The transverse-field Ising model on a cuboctahedron with capped triangles, at Γ = 4

With Pauli matrices on 20 sites, H = C − Γ Σ Xᵢ and C = Σ J ZᵢZⱼ over 48 bonds:
J = −1 on the path 1–2–…–20, 1–13, 1–14, 2–4, 2–13, 2–14, 2–19, 3–19, 4–6, 4–11, 4–19, 5–11, 6–8, 6–11, 6–20, 7–20, 8–10, 8–15, 8–20, 9–15, 10–12, 10–13, 10–15, 11–13, 14–16, 14–17, 15–17, 17–19, 17–20, 18–20
Bound the lowest energy E₀.

Bounds are rounded outwards (lower ones down, upper ones up), and the values g(b) are rounded down before they are summed. Errors come from the printed bounds.

C is least, −48, in 2 configurations, such as all up. So −48 − 20×4 = −128 ≤ E₀ ≤ −80, the energy with every X = 1. Give each site half of its bonds' energy, of size at most ½Σ|J|. Xᵢ anticommutes with that, so E₀ ≥ −8×√(4² + 1.5²) − 12×√(4² + 3²) ≥ −94.177.

No off-diagonal element is positive, so E₀ ≥ min Hψ/ψ over configurations, for any ψ > 0 (Barta). Take ψ = r^(C/2) with r = 0.8676. If flipping site i raises C by 2bᵢ, then Hψ/ψ = Σ g(bᵢ) with g(b) = −b/2 − 4×0.8676ᵇ, which is at least −4.706 at b = 6, −4.267 at 4, −4.113 at 3, −4.011 at 2, −3.971 at 1, −4 at 0, −4.111 at −1, −4.314 at −2, −4.625 at −3, −5.06 at −4, −6.379 at −6. The worst configuration at 8 of the 29 values of C:
C | configurations | down spins of the worst | Hψ/ψ
−48 | 2 | {} | 12g(6) + 8g(3) ≥ −89.376
−42 | 16 | {1} | 9g(6) + 3g(4) + 7g(3) + g(−3) ≥ −88.571
−36 | 80 | {2} | 7g(6) + 4g(4) + 6g(3) + 2g(1) + g(−6) ≥ −89.009
−22 | 3264 | {5,6,10} | 4g(6) + 3g(4) + 4g(3) + 2g(2) + 3g(1) + g(0) + g(−1) + g(−4) + g(−6) ≥ −87.562
−12 | 21,824 | {2,6,10} | g(6) + 4g(4) + 2g(3) + 4g(2) + 6g(1) + 3g(−6) ≥ −89.007
−2 | 107,664 | {4,8,10,12,14} | 3g(4) + g(3) + 2g(2) + 5g(1) + 3g(0) + 2g(−1) + g(−2) + g(−4) + 2g(−6) ≥ −87.145
0 | 126,104 | {2,6,10,17} | 8g(2) + 8g(1) + 4g(−6) ≥ −89.372
16 | 450 | {2,3,6,8,10,11,14,17,18} | 8g(−1) + 12g(−2) ≥ −84.656
The other 21 values of C give at least −89.008, so Barta's bound is E₀ ≥ −89.376.

The eigenvector certifies −84.44450 ≤ E₀ ≤ −84.44449. It has mean X ≈ 0.90, and weight ≈ 0.0053 on the 2 minima of C. Optimized Barta and Rayleigh bounds, with sizes counted after symmetry, and errors from that upper end relative to the 4.44449 that it gains below −80:
  log ψ ∝ C (1 parameter, 2 s): −89.368 (111%) and −84.129 (7.1%)
  a weight per bond (2 parameters, 2 s): −88.576 (93%) and −84.137 (6.9%)
  + ZᵢZⱼ at distance 2 (6 parameters, 2 s): −86.704 (51%) and −84.410 (0.78%)
  + all ZᵢZⱼ (10 parameters, 2 s): −85.782 (30%) and −84.425 (0.44%)
  + any function of each bᵢ (15 parameters, 4 s): −84.925 (11%) and −84.4389 (0.13%)
Minimizing ⟨H⟩ subject only to ⟨O†O⟩ ≥ 0 needs no enumeration. It gives −85.056 (14%; 32 moments) with O spanned by 1 and single Paulis, −85.056 (14%; 84 moments, 0.4 s) with bond ZZ too and −84.515 (1.6%; 648 moments, 9 s) with all bond strings.

The two simple lower bounds at other fields, each retuned:
Γ | anticommutation ≥ | r | Barta ≥ | E₀ ≤
0.25 | −48.30 | 0.53 | −48.37 | −48.14
1 | −52.37 | 0.6744 | −51.59 | −50.31
3 | −77.75 | 0.829 | −73.37 | −68.36
10 | −206.18 | 0.9475 | −202.91 | −201.33